Frustrating spins 1 and 5/2 on a polyhedron of 7 triangles and 1 pentagon

Sites 1, 2, 4, 6 have spin s = 1; sites 3, 5, 7 have spin s = 5/2. H = Σ J Sᵢ·Sⱼ over 13 bonds:
J = 3 on 1–3, 2–3, 2–7, 3–4, 4–5
J = 1 on 2–6, 4–6
J = x on 1–2, 1–4, 3–6, 5–6, 5–7, 6–7
As x rises from 0, bound the first point x* at which the ground state's total spin changes.

Bounds are rounded outwards (lower ones down, upper ones up), and the intercepts and slopes of the states' lines are rounded up. Percentages come from the printed bounds.

Write H = A + xB. For x ≤ 0, Lieb–Mattis applies to the sublattices {1,2,4} and {3,5,6,7}, of spins 3×1 = 3 and 3×5/2 + 1 = 17/2, so S = 11/2. Let E be the lowest energy with S = 11/2, and F that of the other 11 sectors. Certified diagonalization (0.2 s) gives, at x = 0:
S | multiplets | energy ≥ | slope ⟨B⟩ ≤
3/2 | 261 | −40.512 | −7.775
5/2 | 330 | −42.033 | −4.658
7/2 | 342 | −43.664 | 3.236
9/2 | 306 | −45.401 | 8.489
11/2 | 241 | −47.043 | 14.879
13/2 | 168 | −40.617 | 13.854
15/2 | 102 | −31.447 | 12.941
17/2 | 52 | −17.354 | 13.952
The 4 sectors left out have energy ≥ −38.896.

Split B into solvable pieces, with S(…) summing spins:
  S₁·S(2,4) ≥ −1×(2 + 1) = −3
  0.5 S(5,6,7)² ≥ 0
  S₃·S₆ ≥ −1×(5/2 + 1) = −3.5
Subtract the squares' s(s+1) terms, 0.5×2 + 1×8.75 = 9.75. So B ≥ −3 − 3.5 − 9.75 = −16.25. By Weyl, F ≥ −45.401 − 16.25x while E's state at x = 0 gives E ≤ −47.042 + 14.879x, so x* ≥ 1.641/31.129 ≥ 0.0527.

E and F are concave, so they lie above their chords and below their states' lines ⟨A⟩ + x⟨B⟩. The spin holds while one of E's lines is under F's chords, and has changed once one of F's lines is under E's chords. A coarse scan first finds the spin changed at x = 0.5, so start there.
x = 0.5: E ≥ −39.761 with line −46.776 + 14.032x, and F ≥ −44.508 (S = 3/2) with line −40.432 − 8.148x.
  −47.042 + 14.879x minus F's chord is −1.641 at 0 and 4.9055 at 0.5, so x* ≥ 0.5×1.641/6.5465 ≥ 0.12.
  S = 9/2's line from x = 0, −45.4 + 8.489x, minus E's chord is 1.643 at 0 and −1.3945 at 0.5, so x* ≤ 0.5×1.643/3.0375 ≤ 0.28.
x = 0.2: E ≥ −44.086 with line −47.021 + 14.679x, and F ≥ −43.863 (S = 9/2) with line −45.149 + 6.438x.
  [0, 0.2] is safe: at worst, at 0.2, −44.085 < −43.863.
  −47.021 + 14.679x minus F's chord is −0.2222 at 0.2 and 4.8265 at 0.5, so x* ≥ 0.2 + 0.3×0.2222/5.0487 ≥ 0.213.
  −45.149 + 6.438x minus E's chord is 0.2246 at 0.2 and −2.169 at 0.5, so x* ≤ 0.2 + 0.3×0.2246/2.3936 ≤ 0.229.
x = 0.24: E ≥ −43.4993 with line −47.0094 + 14.6259x, and F ≥ −43.606 (S = 7/2) with line −43.4485 − 0.6561x.
  −47.0094 + 14.6259x minus F's chord is −0.22122 at 0.2 and 0.106816 at 0.24, so x* ≥ 0.2 + 0.04×0.22122/0.328036 ≥ 0.2269.
  −45.149 + 6.438x minus E's chord is 0.2246 at 0.2 and −0.10458 at 0.24, so x* ≤ 0.2 + 0.04×0.2246/0.32918 ≤ 0.2273.

So 0.2269 ≤ x* ≤ 0.2273. The width is 0.18% of the lower end, and Weyl's bound reached 23% of that end. To first order in x, S = 5/2 would cross at (−42.033 + 47.043)/(14.879 + 4.658) ≈ 0.256. Classical spins start to cant near 0.248. Further diagonalization finds a ground state with S = 9/2 at x = 0.228; S = 3/2 at x = 0.5; S = 1/2 at x = 1, 1.5, 2, 3 and 5; S = 3/2 at x = 10.